Is the CCSD density matrix that of any state? SeH⁻ at 3 Å, (6e, 6o)

The bond is stretched from 1.48 to 3 Å. H is the Coulomb Hamiltonian of 6 electrons in the 6 natural orbitals of a ¹A₁ CASSCF/def2-SVP solution, with 15 inner orbitals (8 a₁, 1 a₂, 3 b₁, 3 b₂) kept full. This finite model is defined by its integrals in double precision, and its lower bounds say nothing about the continuum.

Orbitals (C2v labels; main atomic weights; outer means beyond the valence shells):
1 (b₁), 2 (b₂): Se 4pπ
3 (a₁): σ; H 1s 56%, Se 4p 43%
4 (a₁): σ*; Se 4p 56%, H 1s 44%
5 (a₁), 6 (a₂): outer Se dδ

The determinant Φ with occupations |222000⟩ lies at −2399.9642 hartree. E is H's lowest singlet eigenvalue, in millihartree (mEh) from there, and −E will be called the correlation energy. Which positivity conditions do the CCSD moments break, and does that take the CCSD energy below E?

Energy bounds are rounded outwards (lower ones down, upper ones up), and the Hartree–Fock, MP2, CCSD and CCSD(T) energies towards E. The bounds' gaps, and the percentages that follow, come from the printed numbers.

⟨H⟩ is linear in the one- and two-electron density matrices (the moments), so its minimum under conditions that every state obeys is a lower bound, here certified in interval arithmetic. The minimizing moments are called the optimum. With annihilators a, occupations n = a†a and their total N, ⟨B†B⟩ ≥ 0 for any linear combination B of monomials aa (D), a†a† (Q) or a†a (G). For aaa (T1) or a†aa (T2), the three-electron terms cancel in ⟨B†B + BB†⟩ ≥ 0. The moments are spin-invariant, and obey the sum rules ⟨X(N − 6)⟩ = ⟨XS_z⟩ = 0 for X = 1 or a†a.

Full CI (55 ¹A₁ functions) gives a state Ψ with the leading weights |222000⟩ 0.762, |220200⟩ 0.224, |112011⟩ 0.0043, |202020⟩ 0.0014, |022020⟩ 0.0014, |202002⟩ 0.0014. Ψ proves E ≤ −110.485 and is numerically exact, so a lower bound's gap to that is its own slack. MP2, CCSD (iterated from the CISD amplitudes) and CCSD(T) are floating-point values for the same H, on the restricted Hartree–Fock solution that Φ relaxes to. Its HOMO–LUMO gap is 0.28 hartree. In mEh from Φ, it lies at −6.317, MP2 at −65.543, CCSD at −110.486 and CCSD(T) at −110.466.

The CCSD moments are symmetrized matrix elements between its left (Λ) and right states. They obey the sum rules and give its energy, but since the two states differ, squares need not be positive. Like the optima, they are uncertified. In this selection, n with no arrow counts both spins.
rounded mean of | Ψ | CCSD | DQG+T1+T2 | DQG
n₁, n₂ | 1.986 | 1.986 | 1.986 | 1.977
n₃ | 1.547 | 1.547 | 1.547 | 1.549
n₄ | 0.455 | 0.455 | 0.456 | 0.471
n₅, n₆ | 0.013 | 0.013 | 0.013 | 0.013
a†₄↑a†₄↓a₃↓a₃↑ | −0.418 | −0.418 | −0.418 | −0.409
a†₅↑a†₅↓a₁↓a₁↑ | −0.042 | −0.042 | −0.042 | −0.048
a†₄↑a†₄↓a₁↓a₁↑ | −0.020 | −0.019 | −0.020 | −0.033

An eigenvalue is the least value of a condition's mean square over B with coefficients of norm 1. For the CCSD moments:
condition | eigenvalue | its operator B
D | −0.00039 | 0.60 a₅↓a₅↑ + 0.60 a₆↓a₆↑ − 0.44 a₄↓a₄↑ − 0.24 a₃↓a₃↑ + …
Q | −0.00011 | 0.65 a†₃↑a†₃↓ − 0.47 a†₁↑a†₁↓ − 0.47 a†₂↑a†₂↓ + 0.33 a†₄↑a†₄↓ − 0.12 a†₃↑a†₄↓ + …
G | −0.00006 | 0.63 a†₂↑a₄↑ + 0.63 a†₂↓a₄↓ − 0.22 a†₁↑a₆↑ − 0.22 a†₁↓a₆↓ − 0.22 a†₂↑a₅↑ + …
T1 | −0.00002 | 0.70 a₆↑a₄↑a₃↓ − 0.70 a₆↑a₄↓a₃↑ + …
T2 | −0.0012 | 0.55 a†₃↓a₄↓a₄↑ − 0.49 n₄↑a₃↑ − 0.49 n₄↓a₃↑ + 0.34 n₃↓a₃↑ − 0.15 n₅↑a₃↑ + …

CCSD violates D, for example on orbitals 4 [σ*] and 5 [outer Se dδ]. For B = a₅↑a₄↑, B†B = n₄↑n₅↑ has the mean 0.00145 in Ψ, but −0.00003 in CCSD.

CCSD violates T1, for example on orbitals 3 [σ], 4 [σ*] and 5 [outer Se dδ]. Take B₁ = a₅↑a₄↓a₄↑, B₂ = a₅↑a₃↓a₃↑ and B₃ = a₅↑a₄↑a₃↓ (braces are anticommutators).
rounded mean of | Ψ | CCSD
{B₁†, B₁} = n₄↑n₄↓n₅↑ + (1−n₄↑)(1−n₄↓)(1−n₅↑) = 1 − n₄↑ − n₄↓ − n₅↑ + n₄↑n₄↓ + n₄↑n₅↑ + n₄↓n₅↑ | 0.768812 | 0.765919
{B₂†, B₂} = n₃↑n₃↓n₅↑ + (1−n₃↑)(1−n₃↓)(1−n₅↑) | 0.230161 | 0.233117
{B₃†, B₃} = n₃↓n₄↑n₅↑ + (1−n₃↓)(1−n₄↑)(1−n₅↑) | 0.000008 | 0.000000
{B₁†, B₂} = [n₅↑ + (1−n₅↑)]a†₄↑a†₄↓a₃↓a₃↑ = a†₄↑a†₄↓a₃↓a₃↑ | −0.418378 | −0.418414
{B₁†, B₃} = −[n₄↑n₅↑ − (1−n₄↑)(1−n₅↑)]a†₄↓a₃↓ = (1 − n₄↑ − n₅↑)a†₄↓a₃↓ | −0.000021 | −0.000124
{B₂†, B₃} = −[n₃↓n₅↑ − (1−n₃↓)(1−n₅↑)]a†₃↑a₄↑ = (1 − n₃↓ − n₅↑)a†₃↑a₄↑ | −0.000010 | −0.000131
For B = B₁ + 2B₂ + 48B₃, the last column gives ⟨B†B + BB†⟩ = 0.765919 + 4×0.233117 + 2304×0.000000 − 4×0.418414 − 96×0.000124 − 192×0.000131 = −0.012325, against 0.030440 in Ψ.

CCSD violates T2, for example on orbitals 3 [σ], 4 [σ*] and 5 [outer Se dδ]. Take B₁ = a†₃↓a₄↓a₄↑, B₂ = n₃↓a₃↑, B₃ = n₄↓a₃↑ and B₄ = n₅↓a₃↑, with {B₁†, B₄} = 0.
rounded mean of | Ψ | CCSD
{B₁†, B₁} = (1−n₃↓)n₄↑n₄↓ + n₃↓(1−n₄↑)(1−n₄↓) = n₃↓ − n₃↓n₄↑ − n₃↓n₄↓ + n₄↑n₄↓ | 0.998956 | 0.999023
{B₂†, B₂} = n₃↑n₃↓ + (1−n₃↑)n₃↓ | 0.773346 | 0.773329
{B₃†, B₃} = n₃↑n₄↓ + (1−n₃↑)n₄↓ | 0.227675 | 0.227621
{B₄†, B₄} = n₃↑n₅↓ + (1−n₃↑)n₅↓ | 0.006392 | 0.006393
{B₁†, B₂} = a†₄↑a†₄↓a₃↓a†₃↓a₃↓a₃↑ = a†₄↑a†₄↓a₃↓a₃↑ | −0.418378 | −0.418414
{B₁†, B₃} = a†₄↓a₄↓a₃↑a†₄↑a†₄↓a₃↓ = −a†₄↑a†₄↓a₃↓a₃↑ | 0.418378 | 0.418414
{B₂†, B₃} = n₃↑n₃↓n₄↓ + (1−n₃↑)n₃↓n₄↓ = n₃↓n₄↓ | 0.001021 | 0.000950
{B₂†, B₄} = n₃↑n₃↓n₅↓ + (1−n₃↑)n₃↓n₅↓ = n₃↓n₅↓ | 0.004951 | 0.006420
{B₃†, B₄} = n₃↑n₄↓n₅↓ + (1−n₃↑)n₄↓n₅↓ = n₄↓n₅↓ | 0.001445 | −0.000027
For B = 11B₁ + 6B₂ − 20B₃ − 6B₄, the last column gives ⟨B†B + BB†⟩ = 121×0.999023 + 36×0.773329 + 400×0.227621 + 36×0.006393 − 132×0.418414 − 440×0.418414 − 240×0.000950 − 72×0.006420 − 240×0.000027 = −0.029353, against 0.447316 in Ψ.

The lower bounds L are:
conditions | L | gap over −E | seconds
DQ | −194.071 | 76% | 0.1
DQG | −112.186 | 1.5% | 0.2
DQG+T1 | −111.161 | 0.61% | 0.3
DQG+T1+T2 | −110.510 | 0.023% | 0.9
Each comes with an identity ⟨H⟩ − L = a sum of squares, which holds for any moments that obey the sum rules. Split by condition, the certificates found give, in mEh:
certificate | moments | D | Q | G | T1 | T2 | rounding | ⟨H⟩ − L
DQ | Ψ | 63.783 | 19.803 | – | – | – | 0.000 | 83.586
DQ | CCSD | 63.822 | 19.762 | – | – | – | 0.001 | 83.585
DQG | Ψ | 0.967 | 0.305 | 0.428 | – | – | 0.001 | 1.701
DQG | CCSD | 0.971 | 0.294 | 0.434 | – | – | 0.001 | 1.700
DQG+T1 | Ψ | 0.059 | 0.004 | 0.123 | 0.490 | – | 0.000 | 0.676
DQG+T1 | CCSD | 0.043 | 0.007 | 0.127 | 0.498 | – | 0.000 | 0.675
DQG+T1+T2 | Ψ | 0.000 | 0.001 | 0.008 | 0.000 | 0.015 | 0.001 | 0.025
DQG+T1+T2 | CCSD | 0.000 | 0.008 | 0.026 | 0.000 | −0.012 | 0.002 | 0.024

CCSD lies within the last pair of printed bounds, which do not say on which side of E it is. CCSD(T) is at least 0.019 mEh above E (about 0.017% of −E). MP2 is at least 44.942 mEh above E (about 41% of −E).